Two-electron density-matrix bounds for Sb₂⁻, (11e, 8o)

The bond length is set to 2.58 Å. H is the Coulomb Hamiltonian of 11 electrons in the 8 natural orbitals of a ²B₃g CASSCF/def2-SVP (core potential on Sb) solution, with 18 inner orbitals (4 ag, 1 b₁g, 2 b₂g, 2 b₃g, 1 au, 4 b₁u, 2 b₂u, 2 b₃u) kept full. This finite model is defined by its integrals in double precision, and its lower bounds say nothing about the continuum.

Orbitals (D2h labels; main atomic weights):
1 (ag): mainly s (σ); Sb 5s 97%
2 (b₁u): mainly s (σ); Sb 5s 83%, Sb 5p 16%
3 (b₂u): π; Sb 5p 99%
4 (ag): σ; Sb 5p 97%
5 (b₃u): π; Sb 5p 99%
6 (b₃g): π*; Sb 5p 98%
7 (b₂g): π*; Sb 5p 99%
8 (b₁u): σ*; Sb 5p 82%, Sb 5s 15%

The determinant Φ with occupations |22222100⟩ and unpaired spins up lies at −478.5473 hartree. E is H's lowest doublet eigenvalue, in millihartree (mEh) from there, and −E will be called the correlation energy. How closely does each positivity condition bound E, and what does it forbid?

Energy bounds are rounded outwards (lower ones down, upper ones up). The gaps and percentages that follow come from the printed numbers, and are rounded down where marked ≥.

⟨H⟩ is linear in the one- and two-electron density matrices (the moments), so its minimum under conditions that every state obeys is a lower bound, here certified in interval arithmetic. The minimizing moments are called the optimum. With annihilators a, occupations n = a†a and their total N, ⟨B†B⟩ ≥ 0 for any linear combination B of monomials aa (D), a†a† (Q) or a†a (G). For aaa (T1) or a†aa (T2), the three-electron terms cancel in ⟨B†B + BB†⟩ ≥ 0. With S_z = S = 1/2, the sum rules are ⟨X(N↑ − 6)⟩ = ⟨X(N↓ − 5)⟩ = ⟨XS₊⟩ = 0 for X = 1 or a†a. They fix 15 ↑↑, 30 ↑↓ and 10 ↓↓ electron pairs, and 1, 6 and 3 hole pairs. The 480 distinct moments fill blocks of these sizes.
operators | Ag | B₁g | B₂g | B₃g | Au | B₁u | B₂u | B₃u
D, Q, ΔS_z = 0 | 12 | 4 | 8 | 8 | 4 | 12 | 8 | 8
D, Q, ΔS_z = ±1 | 2 | 2 | 4 | 4 | 2 | 6 | 4 | 4
G, ΔS_z = 0 | 24 | 8 | 16 | 16 | 8 | 24 | 16 | 16
G, ΔS_z = ±1 | 12 | 4 | 8 | 8 | 4 | 12 | 8 | 8
T1, ΔS_z = ±1/2 | 32 | 24 | 28 | 28 | 24 | 32 | 28 | 28
T1, ΔS_z = ±3/2 | 6 | 8 | 7 | 7 | 8 | 6 | 7 | 7
T2, ΔS_z = ±1/2 | 112 | 72 | 92 | 92 | 72 | 112 | 92 | 92
T2, ΔS_z = ±3/2 | 32 | 24 | 28 | 28 | 24 | 32 | 28 | 28

H couples Φ by V = 79 mEh to a function with occupations |22220120⟩ that lies Δ = 225 above it, so those two alone reach about Δ/2 − √(V² + Δ²/4) = −25. Full CI (126 ²B₃g functions) gives a state Ψ with the leading weights |22222100⟩ 0.890, |22220120⟩ 0.043, |22121210⟩ 0.026, |22211111⟩ 0.013, |22112201⟩ 0.0099, |22202102⟩ 0.0058 and occupations 1.997, 1.992, 1.958, 1.957, 1.864, 1.040, 0.144, 0.048. Ψ proves E ≤ −63.284 and is numerically exact, so a lower bound's gap to that is its own slack. Among cheaper upper bounds, CISD (33 functions) gives −58.0, CISDT (75 functions) gives −58.7 and CISDTQ (118 functions) gives −63.219, with excitations counted by orbital occupations.

In the ladder, Pauli caps each spin orbital at one electron. An eigenvalue is the least value of a condition's mean square over B with coefficients of norm 1, and the last column has those below −10⁻⁵ of the next two conditions, at each optimum.
conditions | E ≥ | gap | gap over −E | seconds | eigenvalues
D | −6431 | 6367.716 | 10062% | 0.08 | Q −4.3, G −24
D+Pauli | −3908 | 3844.716 | 6075% | 0.09 | Q −1.0, G −7.7
DQ | −298 | 234.716 | 371% | 0.1 | G −1.1, T1 −0.36
DG | −107.8 | 44.516 | 70% | 0.2 | Q −0.17, T1 −0.14
DQG | −68.96 | 5.676 | 9.0% | 0.2 | T1 −0.0054, T2 −0.012
DQG+T1 | −68.12 | 4.836 | 7.6% | 0.4 | T2 −0.0086
DQG+T2 | −63.749 | 0.465 | 0.73% | 2.1 | –
DQG+T1+T2 | −63.749 | 0.465 | 0.73% | 2.3 | –

D alone lets orbital 2 [mainly s (σ)] hold 5.33 electrons, and Pauli closes 40% of the D gap.

The D+Pauli optimum violates Q, for example on orbitals 2 [mainly s (σ)] and 5 [π]. For B = a†₂↑a†₅↑, B†B = (1−n₂↑)(1−n₅↑) = 1 − n₂↑ − n₅↑ + n₂↑n₅↑ has the rounded mean 0.000 in Ψ, but −0.998 in that optimum. In all, Q closes 94% of the D+Pauli gap. Imposing this inequality alone gives E ≥ −3889, or 0.5% of the gain from Q. All of Q on these 2 orbitals gives E ≥ −3852, or 1.6% of that gain.

The DQ optimum violates G, for example on orbitals 3, 5 [π] and 6, 7 [π*]. Take B₁ = a†₇↑a₅↑, B₂ = a†₃↓a₆↓ and B₃ = a†₅↓a₇↓.
rounded mean of | Ψ | DQ
B₁†B₁ = n₅↑(1−n₇↑) = n₅↑ − n₅↑n₇↑ | 0.920 | 0.767
B₂†B₂ = (1−n₃↓)n₆↓ = n₆↓ − n₃↓n₆↓ | 0.036 | 0.206
B₃†B₃ = (1−n₅↓)n₇↓ = n₇↓ − n₅↓n₇↓ | 0.060 | 0.206
B₁†B₂ = a†₅↑a₇↑a†₃↓a₆↓ = a†₃↓a†₅↑a₇↑a₆↓ | −0.130 | −0.397
B₁†B₃ = a†₅↑a₇↑a†₅↓a₇↓ = a†₅↑a†₅↓a₇↓a₇↑ | −0.204 | −0.417
B₂†B₃ = a†₆↓a₃↓a†₅↓a₇↓ = −a†₅↓a†₆↓a₇↓a₃↓ | 0.036 | 0.000
For B = B₁ + B₂ + B₃, the last column gives ⟨B†B⟩ = 0.767 + 0.206 + 0.206 − 2×0.397 − 2×0.417 + 2×0.000 = −0.449, against 0.420 in Ψ. In all, G closes 98% of the DQ gap. Imposing this 3×3 block alone gives E ≥ −294, or 1.7% of the gain from G. All of G on these 4 orbitals gives E ≥ −248.8, or 21% of that gain.

The DG optimum violates Q, for example on orbitals 3 [π] and 6 [π*]. For B = a†₃↓a†₆↑, B†B = (1−n₃↓)(1−n₆↑) = 1 − n₃↓ − n₆↑ + n₃↓n₆↑ has the rounded mean 0.000 in Ψ, but −0.084 in that optimum. In all, Q closes 87% of the DG gap. Imposing this inequality alone gives E ≥ −105.7, or 5.4% of the gain from Q. All of Q on these 2 orbitals gives E ≥ −102.9, or 13% of that gain.

The DQG optimum violates T1, for example on orbitals 2 [mainly s (σ)], 5 [π] and 7 [π*]. Take B₁ = a₅↓a₂↓a₂↑ and B₂ = a₇↓a₇↑a₅↓ (braces are anticommutators).
rounded mean of | Ψ | DQG
{B₁†, B₁} = n₂↑n₂↓n₅↓ + (1−n₂↑)(1−n₂↓)(1−n₅↓) = 1 − n₂↑ − n₂↓ − n₅↓ + n₂↑n₂↓ + n₂↑n₅↓ + n₂↓n₅↓ | 0.9314 | 0.9259
{B₂†, B₂} = n₅↓n₇↑n₇↓ + (1−n₅↓)(1−n₇↑)(1−n₇↓) | 0.0045 | 0.0007
{B₁†, B₂} = [n₅↓ + (1−n₅↓)]a†₂↑a†₂↓a₇↓a₇↑ = a†₂↑a†₂↓a₇↓a₇↑ | −0.0459 | −0.0507
In the last column the cross term's size exceeds the Cauchy–Schwarz limit √(0.9259×0.0007) = 0.0255. For B = B₁ + 12B₂, ⟨B†B + BB†⟩ = 0.9259 + 144×0.0007 − 24×0.0507 = −0.1901, against 0.4778 in Ψ. In all, T1 closes 15% of the DQG gap. Imposing this 2×2 block alone gains next to nothing. All of T1 on these 3 orbitals gains next to nothing.

The DQG optimum violates T2, for example on orbitals 3, 5 [π] and 7 [π*]. For B = a†₃↑a₇↓a₅↓, {B†, B} = (1−n₃↑)n₅↓n₇↓ + n₃↑(1−n₅↓)(1−n₇↓) = n₃↑ − n₃↑n₅↓ − n₃↑n₇↓ + n₅↓n₇↓ has the mean 0.002 in Ψ, but −0.003 in that optimum. In all, T2 closes 92% of the DQG gap. Imposing this inequality alone gives E ≥ −68.92, or 0.8% of the gain from T2. All of T2 on these 3 orbitals gives E ≥ −68.90, or 1.2% of that gain.

The DQG+T1 optimum violates T2, for example on orbitals 2 [mainly s (σ)] and 5 [π]. For B = a†₂↑a₅↑a₂↓, {B†, B} = (1−n₂↑)n₂↓n₅↑ + n₂↑(1−n₂↓)(1−n₅↑) = n₂↑ − n₂↑n₂↓ − n₂↑n₅↑ + n₂↓n₅↑ has the mean 0.0004 in Ψ, but −0.0007 in that optimum. In all, T2 closes 90% of the DQG+T1 gap. Imposing this inequality alone gains next to nothing. All of T2 on these 2 orbitals gains next to nothing.

The optima's moments, here and above, are uncertified. In this selection, n with no arrow counts both spins, and S is an orbital's spin.
rounded mean of | Ψ | DQG+T1+T2 | DQG+T1 | DQG | DQ
n₁ | 1.997 | 1.997 | 1.995 | 1.994 | 1.992
n₂ | 1.992 | 1.992 | 1.989 | 1.989 | 1.971
n₃ | 1.958 | 1.955 | 1.945 | 1.945 | 1.788
n₄ | 1.957 | 1.956 | 1.951 | 1.950 | 1.604
n₅ | 1.864 | 1.864 | 1.852 | 1.847 | 1.590
n₆ | 1.040 | 1.040 | 1.035 | 1.041 | 1.192
n₇ | 0.144 | 0.148 | 0.180 | 0.180 | 0.443
n₈ | 0.048 | 0.049 | 0.053 | 0.053 | 0.421
a†₇↑a†₇↓a₅↓a₅↑ | −0.204 | −0.203 | −0.213 | −0.222 | −0.417
a†₈↑a†₈↓a₄↓a₄↑ | −0.082 | −0.085 | −0.095 | −0.098 | −0.411
a†₇↑a†₇↓a₂↓a₂↑ | −0.046 | −0.046 | −0.052 | −0.051 | −0.056
S₅·S₇ | −0.023 | −0.022 | −0.023 | −0.021 | 0.000
S₄·S₈ | −0.018 | −0.017 | −0.018 | −0.018 | 0.001

So −63.749 ≤ E ≤ −63.284. CISD provably holds at least 58.0/68.96 ≥ 84.1% of the correlation energy by DQG, and 58.0/63.749 ≥ 90.9% by DQG+T1+T2.